Weighted clusters for the mixed-spin (1/2, 1) XXZ model on the two-sublattice honeycomb lattice, Δ = −0.25

Spins 1/2 (A sites) and 1 (B sites) sit on the infinite honeycomb lattice. Its 2D cell has two sites (A, B), and B(−1,0) is B shifted by (−1,0) cells. Each cell's three bonds are equivalent, with J = 1: A–B, A–B(−1,0), A–B(0,−1).
H = Σ J (SˣᵢSˣⱼ + SʸᵢSʸⱼ + Δ SᶻᵢSᶻⱼ) counts each bond once, with Δ = −0.25 and ħ = 1. Bound the ground-state energy per site, e.

Bounds are rounded outwards (lower ones down, upper ones up), and the levels in the term-by-term sum down. Unless stated otherwise, gaps and percentages come from the printed numbers.

Let t be the mean of ⟨SˣSˣ + SʸSʸ⟩ over the bonds and z that of ⟨SᶻSᶻ⟩ over the bonds. Then e = 1.5 t − 0.375 z. One bond splits by its total Sᶻ, with levels 0.0625 ± √(129/256), −0.125. Term by term, e ≥ −(3/2) × 0.6474 = −0.9711.

Any state bounds e from above. These repeat a unit along the given cell vectors, perhaps with commuting or disjoint gates on top, so that interval arithmetic can evaluate them on the infinite lattice.
optimized unit | repeated by | e ≤
two unentangled spins | (1,0) (0,1) | −0.75 + 10⁻⁶
two spins with 3 commuting gates exp(−iθSᶻSᶻ), one a bond, in local axes | (1,0) (0,1) | −0.7802
one 12-site cluster | (2,−2) (1,2) | −0.7750
one 12-site cluster joined by one 4-site, one 3-site and one 2-site gate | (2,−2) (1,2) | −0.7853

For Anderson's cluster bound, spread one cell's total couplings, 3 for t and −0.75 for z, over the matching terms in a cluster, to make an operator W. Averaged over its symmetry copies, ⟨W⟩ = 2e in the ground state, so e ≥ λ/2 for its lowest eigenvalue λ. The weights can be tuned, and other terms added with weights that cancel over equivalent places, since neither changes that average. These are six of 32 clusters tried with tuned weights, each the best trade-off of bound and simplicity in its size range, except V, picked as a weaker contrast:
I, A with two of its three neighbours: A, B(−1,0), B(0,−1)
II, A with its three neighbours: A, B, B(−1,0), B(0,−1)
III, A with its three neighbours and three further sites: A, B, B(−1,0), B(0,−1), A(−1,0), A(0,−1), B(−1,−1)
IV, B with its three neighbours and five further sites: B, A, A(1,0), A(0,1), B(1,−1), B(−1,1), B(1,0), B(0,1), A(1,1)
V, a hexagon with three of its six neighbours: A, B, A(1,0), B(1,−1), A(1,−1), B(0,−1), A(0,1), A(0,−1), A(2,−1)
VI, B with its three neighbours and seven further sites: B, A, A(1,0), A(0,1), B(1,−1), B(−1,1), B(1,0), B(0,1), A(1,1), A(2,0), A(0,2)

The table has certified lower bounds on e, with the number of free weights in brackets. The gap is from a row's best bound to the best trial state's energy, relative to that energy's magnitude, 0.7853.
cluster | sites | bonds | equal weights | tuned weights | added one- and two-site terms | added three-site terms | gap | seconds
I | 3 | 2 | −0.8729 | none free | none free | not run | 11% | <0.1
II | 4 | 3 | −0.8354 | none free | none free | none free | 6.4% | <0.1
III | 7 | 7 | −0.8280 | −0.8215 (6) | −0.8173 (18) | −0.8173 (44) | 4.1% | 1
IV | 9 | 9 | −0.8224 | −0.8114 (8) | −0.8042 (31) | −0.8040 (104) | 2.4% | 46
V | 9 | 9 | −0.8407 | −0.8286 (2) | −0.8280 (4) | −0.8280 (6) | 5.4% | 0.7
VI | 11 | 11 | −0.8234 | −0.8084 (10) | −0.8023 (47) | not run | 2.2% | 22
On VI, tuned weights close 39% of the gap from −0.8234 and added one- and two-site terms 16%. The 7 sites of III beat the 9 of V by 0.0107.

Number the sites of IV from 1 to 9. Each row's terms share its weight evenly.
for | terms | equal weight | mean in a ground state of that W | tuned weight
t | 1–2 | 1/3 | −0.630 | 0
t | 1–3, 1–4 | 2/3 | −0.527 | 2
t | 3–5, 4–6 | 2/3 | −0.585 | 0.3
t | 3–7, 4–8 | 2/3 | −0.552 | 0.6
t | 7–9, 8–9 | 2/3 | −0.584 | 0.1
z | 1–2 | −1/12 | −0.141 | 0.2
z | 1–3, 1–4 | −1/6 | −0.056 | −1.3
z | 3–5, 4–6 | −1/6 | −0.088 | 0.3
z | 3–7, 4–8 | −1/6 | −0.069 | 0.05
z | 7–9, 8–9 | −1/6 | −0.100 | 0
Equal weights let t be −0.630 on 1–2 but −0.527 on the equivalent 1–3. Tuning gives these two terms the weights 0 and 1.0, and both means become −0.558 in a mixture of the tuned W's lowest states. For total Sᶻ = 0, 1, 2, 3, 4, W's lowest levels are −1.6230, −1.6221, −1.5986, −1.5458, −1.4504, and no other sector goes below the least of them. With these rounded weights, interval Cholesky factorization proves W ≥ −1.6230, so e ≥ −0.8115. The table's −0.8114 comes from a separate certificate, with the weights tuned to seven decimals.

That optimum still tells apart operators that the lattice makes equivalent. Added terms equalize the sets (a), (b) and (c) in turn, each the best of up to four tried, using six of the 23 further free weights.
set | added terms | mean just before its turn | weight
(a) | SˣSˣ + SʸSʸ on 2–7, 2–8 | −0.520 | −0.24
(a) | SˣSˣ + SʸSʸ on 3–6, 4–5 | −0.495 | 0.25
(a) | SˣSˣ + SʸSʸ on 5–9, 6–9 | −0.532 | −0.01
(b) | Sᶻ₁Sᶻ₉ | −0.016 | −0.02
(b) | Sᶻ₂Sᶻ₅, Sᶻ₂Sᶻ₆ | −0.044 | −0.25
(b) | Sᶻ₃Sᶻ₈, Sᶻ₄Sᶻ₇ | −0.006 | 0.27
(c) | Sᶻ₂Sᶻ₃, Sᶻ₂Sᶻ₄ | −0.017 | −0.35
(c) | Sᶻ₃Sᶻ₄ | −0.003 | 0.09
(c) | Sᶻ₃Sᶻ₉, Sᶻ₄Sᶻ₉ | 0.001 | 0.26
The ten earlier weights are now 0.77, 1.55, 0.23, 0.42, 0.03, −0.76, −0.69, 0.45, 0.24, 0.01. With this rounding, W ≥ −1.6128, so e ≥ −0.8064, a gain of 0.0051. With unrounded weights, the three steps bring 25%, 42% and 33% of the gain. The table's −0.8042 comes from a separate certificate, with all 31 free weights tuned to seven decimals.

The best lower bound is the table's entry for VI with added one- and two-site terms, whose certificate isn't printed. So −0.8023 ≤ e ≤ −0.7853, which is 0.0353 to 0.0523 below the unentangled state's −0.75. Quantum Monte Carlo on 968 sites at temperature 1/20 gives an uncertified −0.7887 ± 0.0002, 80% of the way from the lower bound to the upper.
uncertified mean | optimum of cluster VI | best trial state | difference × coefficient in e
t | −0.5503 | −0.5375 | 0.0192
z | −0.0617 | −0.0557 | −0.0023
The last column adds up to 0.0169, which differs from cluster VI's gap of 0.0170 owing to rounding.

Retuning cluster IV, without added terms, at other values of Δ gives these bounds, beside its uncertified means:
Δ | e ≥ | t | z
−0.85 | −0.7595 | −0.54 | −0.05
−0.65 | −0.7744 | −0.55 | −0.05
−0.45 | −0.7917 | −0.56 | −0.06
−0.05 | −0.8332 | −0.56 | −0.08
0.15 | −0.8572 | −0.56 | −0.08
0.55 | −0.9120 | −0.55 | −0.10
Used as a trial state at another Δ, the original ground state has energy e + (1.5 z)(Δ + 0.25), which can't be below that row's bound. Since e ≤ −0.7853, Δ = 0.55 gives z ≥ (−0.9120 + 0.7853)/1.2 ≥ −0.106 and Δ = −0.85 gives z ≤ (−0.7595 + 0.7853)/(−0.9) ≤ −0.028.